A renormalized lower bound for a spin-½ chain with XXZ, ZXX, XYY and YYX terms

Each site n ∈ ℤ has a spin ½, with Pauli matrices Xₙ, Yₙ, Zₙ, and

H = Σₙ [−XₙXₙ₊₁Zₙ₊₂ − ZₙXₙ₊₁Xₙ₊₂ + 0.25 (XₙYₙ₊₁Yₙ₊₂ + YₙYₙ₊₁Xₙ₊₂)].

Bound the ground-state energy per site, e, by consistent marginals that a matrix-product tensor compresses.

Bounds are rounded outwards (lower ones down, upper ones up). Gaps come from the printed numbers.

Take the matrix-product state with A(↑) = [[8, 2], [−2, 1]] and A(↓) = [[−5, 4], [−4, −3]]. On the entries 11, 12, 22 of a symmetric M, its transfer map M → ΣAMAᵀ is [[89, −8, 20], [4, 3, −10], [20, 20, 10]], with leading eigenvalue 93.72. Contracting with the left and right fixed points [[0.804, −0.014], [−0.014, 0.196]] and [[0.804, 0.014], [0.014, 0.196]] (shown rounded) gives ⟨XₙXₙ₊₁Zₙ₊₂⟩ = 0.4470, ⟨ZₙXₙ₊₁Xₙ₊₂⟩ = 0.4470, ⟨XₙYₙ₊₁Yₙ₊₂⟩ = −0.3555 and ⟨YₙYₙ₊₁Xₙ₊₂⟩ = −0.3555, so e ≤ −1.0717. Bond dimension χ = 48 gives e ≤ −1.1597. The best product state found has −0.7698, which puts the correlation energy at about 0.3899. Gaps to −1.1597, in brackets below, are fractions of that.

Minimizing the energy over density matrices of a window whose left and right marginals agree gives e ≥ −2.062 on 3 sites (231%), −1.460 on 4 (77%), −1.265 on 5 (27%), −1.251 on 6 (23%) and −1.199 on 7 (10%), the last in 3 s.

Beyond six sites, keep only ω = (1⊗W⊗1)ρ(1⊗W⊗1)ᵀ, of side 4χ², where W sends the inner spins to the product of their matrices: ↑↑ → [[60, 18], [−18, −3]], ↑↓ → [[−48, 26], [6, −11]], ↓↑ → [[−48, −6], [−26, −11]], ↓↓ → [[9, −32], [32, −7]], and so on. If R and L multiply in one more spin's matrix on the right and on the left, the next length's ω′ ⪰ 0 has tr_right ω′ = (1⊗R)ω(1⊗R)ᵀ and tr_left ω′ = (L⊗1)ω(L⊗1)ᵀ. The true state meets all these conditions whatever the tensor, so each entry below is a lower bound on e. A column ends when it stalls, closes the gap or grows costly.

sites | side of ρ | the tensor above | a χ = 3 tensor with energy −1.132 | a χ = 4 tensor with energy −1.1501
8 | 256 | −1.196 (9.3%), 0.3 s | −1.185 (6.5%), 0.7 s | −1.181 (5.5%), 4 s
12 | 4096 | −1.194 (8.8%), 0.3 s | −1.178 (4.7%), 2 s | −1.171 (2.9%), 14 s
16 | 65536 | −1.194 (8.8%), 0.5 s | −1.177 (4.4%), 3 s | −1.1687 (2.3%), 24 s
24 | 2²⁴ | not run | −1.177 (4.4%), 5 s | −1.1683 (2.2%), 47 s

Compression leaves a gap of 0.0086 at best in this table, 4.6 times smaller than the 0.0393 of seven full sites. A random χ = 2 tensor gives −1.238 (20%) on 12 sites. Altogether −1.1683 ≤ e ≤ −1.1597. The lower bound comes from the table's entry for 24 sites and χ = 4, and the upper from the state with χ = 48, by separate certificates that are not printed.

uncertified mean | optimum on 24 sites, χ = 4 | a trial state of large χ
XₙXₙ₊₁Zₙ₊₂ | 0.4976 | 0.4886
ZₙXₙ₊₁Xₙ₊₂ | 0.4976 | 0.4886
XₙYₙ₊₁Yₙ₊₂ | −0.3462 | −0.3650
YₙYₙ₊₁Xₙ₊₂ | −0.3462 | −0.3650